Testing second-order perturbation theory for a quadratic-plus-quartic potential in four dimensions

(a) A particle in four dimensions has H = −∇² + V with V = r⁴/20 + r² (ħ²/2m = 1). E₀ is its lowest energy. Let C be the energy through second order in P = r⁴/20. First order is too high and the second-order term is negative, which suggests E₀ ≥ C. Prove or refute this.
(b) E₀ is its lowest energy with angular momentum ℓ = 2. The rest is as in (a).

Bounds are rounded outwards (lower ones down, upper ones up), energy variances are rounded up, and in the proof C is rounded towards E₀. Gaps and percentages come from the rounded numbers as printed.

(a) The ground state has no node, so work among radial states. Here ∇²ψ = ψ″ + 3ψ′/r, with weight r³.

Without P the state is φ = e^(−r²/2), at energy 4. Averaging over the normalized φ², ⟨rⁿ⁺²⟩/⟨rⁿ⟩ = (n + 4)/2, so ⟨r²⟩ = 2, ⟨r⁴⟩ = 6, ⟨r⁶⟩ = 24 and ⟨r⁸⟩ = 120. Then the first order is ⟨r⁴/20⟩ = 3/10. The correction gφ solves −∇²g + 2rg′ = 3/10 − r⁴/20, and matching powers gives g = −r⁴/160 − 3r²/80. The second order is
  ⟨g(P − 3/10)⟩ = ⟨−r⁸/3200 − 3r⁶/1600 + 3r⁴/1600 + 9r²/800⟩ = −3/80 − 9/200 + 9/800 + 9/400 = −39/800
so C = 4 + 3/10 − 39/800 = 3401/800 < 4.2513.

Let E₁ be the next level in this sector. The harmonic potential V₀ = 25r²/16 has levels eₙ = (5/4)(4n + 4). Since
  V − V₀ + 13/8 = r⁴/20 − 9r²/16 + 13/8 = (1/20)(r² − 45/8)² + 11/256 ≥ 0
min–max gives E₁ ≥ 10 − 13/8 = 67/8. If E₁ ≥ ρ, then (H − E₀)(H − ρ) ≥ 0, so a state of mean energy η < ρ and variance σ² gives Temple's bounds η − σ²/(ρ − η) ≤ E₀ ≤ η.

For ψ = φ = e^(−9r²/16), (H − 9/2)ψ = (r⁴/20 − 17r²/64)φ. Averaging over the normalized φ², ⟨rⁿ⁺²⟩/⟨rⁿ⟩ = 4(n + 4)/9, so ⟨r²⟩ = 16/9, ⟨r⁴⟩ = 128/27, ⟨r⁶⟩ = 4096/243 and ⟨r⁸⟩ = 163840/2187. Then
  (ψ, (H − 9/2)ψ) = ⟨r⁴/20 − 17r²/64⟩ = 32/135 − 17/36 = −127/540
  ‖(H − 9/2)ψ‖² = ⟨r⁸/400 − 17r⁶/640 + 289r⁴/4096⟩ = 2048/10935 − 544/1215 + 289/864 = 25909/349920
so η = 9/2 − 127/540 = 2303/540 and σ² = 25909/349920 − (127/540)² < 0.0188. Thus E₀ ≥ 2303/540 − 0.0188/(67/8 − 2303/540) > 4.2602. That exceeds C, so the claim is true here.

So 4.2602 ≤ E₀ ≤ 4.2649, a gap of 0.11% of the zero-point energy. Numerically (uncertified) E₀ ≈ 4.26291. On the same scale the lower bound misses it by 0.064%, and the upper by 0.047%. C = 4.25125 lies below the numerical E₀ by 0.27% of that scale.

(b) Writing ψ = r²Yf(r), with Y a spherical harmonic, makes f a radial function in 8 dimensions, with ∇²f = f″ + 7f′/r and weight r⁷.

Without P the state is φ = e^(−r²/2), at energy 8. Averaging over the normalized φ², ⟨rⁿ⁺²⟩/⟨rⁿ⟩ = (n + 8)/2, so ⟨r²⟩ = 4, ⟨r⁴⟩ = 20, ⟨r⁶⟩ = 120 and ⟨r⁸⟩ = 840. Then the first order is ⟨r⁴/20⟩ = 1. The correction gφ solves −∇²g + 2rg′ = 1 − r⁴/20, and matching powers gives g = −r⁴/160 − r²/16. The second order is
  ⟨g(P − 1)⟩ = ⟨−r⁸/3200 − r⁶/320 + r⁴/160 + r²/16⟩ = −21/80 − 3/8 + 1/8 + 1/4 = −21/80
so C = 8 + 1 − 21/80 = 699/80 = 8.7375.

For real W(r), integrating ‖f′ + Wf‖² by parts gives H = A†A + U, with A = d/dr + W and U = V + div W − W², where div W = W′ + 7W/r (it is enough to treat f that vanish near r = 0). As A†A ≥ 0, E₀ ≥ inf U, and a number lies under U if the difference can be written with no negative term. With W = br² + ar, U = (1/20 − b²)r⁴ − 2abr³ + (1 − a²)r² + 9br + 8a, and inf U is largest near a = 1.09 and b = 0.0416. For W = r²/25 + 11r/10,
  div W = 9r/25 + 44/5 and W² = r⁴/625 + 11r³/125 + 121r²/100
  U = 121r⁴/2500 − 11r³/125 − 21r²/100 + 9r/25 + 44/5
  U − 1093/125 = (r − 2)²(121r²/2500 + 66r/625 + 31/2500) + (4/625)(r − 1)² ≥ 0
so E₀ ≥ 1093/125 = 8.744. That exceeds C, so the claim is true here.

Upper bound. The mean energy of any trial state is at least E₀. The state f = e^(−ar²/2) has ⟨rⁿ⁺²⟩/⟨rⁿ⟩ = (n + 8)/(2a), and kinetic energy 4a. So ⟨H⟩ = 4a + 1/a² + 4/a, which has a minimum near a = 1.19, and a = 6/5 gives E₀ ≤ 24/5 + 25/36 + 10/3 = 1589/180 < 8.8278.

A more flexible state does better. Take f = (1 + r²/6)φ with φ = e^(−7r²/10), so that f′/φ = −7r³/30 − 16r/15. Averaging over the normalized φ², ⟨rⁿ⁺²⟩/⟨rⁿ⟩ = 5(n + 8)/14, so ⟨r²⟩ = 20/7, ⟨r⁴⟩ = 500/49, ⟨r⁶⟩ = 15000/343 and ⟨r⁸⟩ = 75000/343. Then
  norm = ⟨r⁴/36 + r²/3 + 1⟩ = 125/441 + 20/21 + 1 = 986/441
  kinetic = ⟨49r⁶/900 + 112r⁴/225 + 256r²/225⟩ = 50/21 + 320/63 + 1024/315 = 482/45
  potential = ⟨r⁸/720 + 2r⁶/45 + 23r⁴/60 + r²⟩ = 625/2058 + 2000/1029 + 575/147 + 20/7 = 6185/686
and E₀ ≤ (482/45 + 6185/686)/(986/441) < 8.8232.

So 8.7440 ≤ E₀ ≤ 8.8232, a gap of 0.90% of the height above the bottom of the well. Numerically (uncertified) E₀ ≈ 8.82279. On the same scale the lower bound misses it by 0.89%, and the upper bounds 8.8278 and 8.8232 by 0.057% and 0.0046%. C = 8.7375 lies below the numerical E₀ by 0.97% of that scale.